2 particles with the Yukawa repulsion exp(−2r)/r in a periodic 3D cell

2 identical classical particles lie in a periodic cell of volume 2, which is a 1 : 1 : √2 box. They and their images interact by v(r) = exp(−2r)/r. Enclose e₀, the least value of the energy per particle e.

Bounds, including the one on the difference from the infinite crystal, are rounded outwards (lower ones down, upper ones up). Gaps come from the printed bounds.

The edges are 1.122, 1.122, 1.587, and the wave exp(2πik·x) with indices (n₁ n₂ n₃) has k² = q/2.52, where q = 2n₁² + 2n₂² + n₃². Take Ewald's split v = s + w with s = ∫ exp(−τr²) exp(−1/τ) dτ/√(πτ) over τ > π, and let a hat denote the Fourier transform. Then e = b + ½ Σ s(r) + ½ Σ m ŵ(k). The first sum is over a particle's partners and images, averaged over particles, and the second over k ≠ 0, with m = |Σ exp(2πik·x)|²/4. The constant is b = [ŵ(0) − w(0)]/2 = 0.840121803. Both sums are nonnegative, and a particle's own images give 0.00680, so e₀ ≥ 0.8469.

A Bravais lattice fits if its reciprocal basis has integer indices with determinant ±2. The best found are:
basis | q | first three r (partners) | ½ Σ s | ½ Σ m ŵ | e, at most
(1 0 1) (0 1 1) (1 0 −1) | 3, 3, 3 | 1.122 (12), 1.587 (6), 1.944 (24) | 0.02019431 | 0.01985343 | 0.88016955
(1 0 0) (0 1 1) (0 1 −1) | 2, 3, 3 | 0.972 (4), 1.122 (4), 1.485 (8) | 0.030867 | 0.031806 | 0.9028
(1 0 0) (0 1 0) (0 0 2) | 2, 2, 4 | 0.794 (2), 1.122 (4), 1.375 (8) | 0.0545 | 0.0458 | 0.9405
(0 0 1) (1 1 0) (1 −1 0) | 1, 4, 4 | 0.794 (4), 1.122 (4), 1.587 (6) | 0.100 | 0.137 | 1.078
None of 304 numerical descents beats the first.

Following Delsarte and Yudin, move a function g(x) = Σ g_k cos(2πk·x)/2 from the first sum to the second. Both stay nonnegative if g lies below s summed over images and g_k ≥ −ŵ(k), and the bound rises by [g₀ − g(0)]/2. Linear programs find g, and Taylor bounds on boxes prove the inequality. Gaps are relative to the 0.0400 between b and the upper bound. Unused waves have g_k = 0, so their ½ Σ m ŵ is dropped, which is listed for the best trial on the same scale. The relaxed (dual) optimum can give an unused wave an impossible m ≤ −0.002, and the first with k² < 5.5 is named.
q up to | waves | lower bound | gap | dropped | violated | seconds
1 | 2 | 0.8603 | 50% | 50% | – | 0.06
3 | 14 | 0.87733 | 7.1% | 7.1% | – | 0.06
6 | 36 | 0.8801490 | 0.051% | under 0.1% | – | 0.06 (second of two passes)
9 | 58 | 0.88016878 | 0.0019% | under 0.1% | – | 0.06 (second of two passes)
So 0.88016878 ≤ e₀ ≤ 0.88016955. The smallest gaps also reflect the solver's tolerance, which tightens from row to row.

Some waves of the best certificate, with m averaged over those related by symmetry (uncertified; 0 means zero within the solvers' tolerance):
indices | number | q | k | ŵ | ŵ + g_k | m, relaxed | m, trial
(0 0 1) | 2 | 1 | 0.630 | 0.134 | 0.0032 | 0 | 0
(1 0 0) | 4 | 2 | 0.891 | 0.0214 | 0.00036 | 0 | 0
(1 0 1) | 8 | 3 | 1.091 | 0.00426 | 0 | 1 | 1
(0 0 2) | 2 | 4 | 1.260 | 0.000936 | 0 | 1 | 1
(1 1 0) | 4 | 4 | 1.260 | 0.000936 | 0 | 1 | 1
(1 1 1) | 8 | 5 | 1.409 | 0.000218 | 0.00012 | 0 | 0
(1 0 2) | 8 | 6 | 1.543 | 5.26×10⁻⁵ | 0.00013 | 0 | 0
(1 1 2) | 8 | 8 | 1.782 | 3.29×10⁻⁶ | 0 | 1 | 1
(2 0 0) | 4 | 8 | 1.782 | 3.29×10⁻⁶ | 0 | 1 | 1

The infinite fcc crystal has e = 0.880169541. The trial matches that, and nothing in this cell is more than 7.7×10⁻⁷ lower.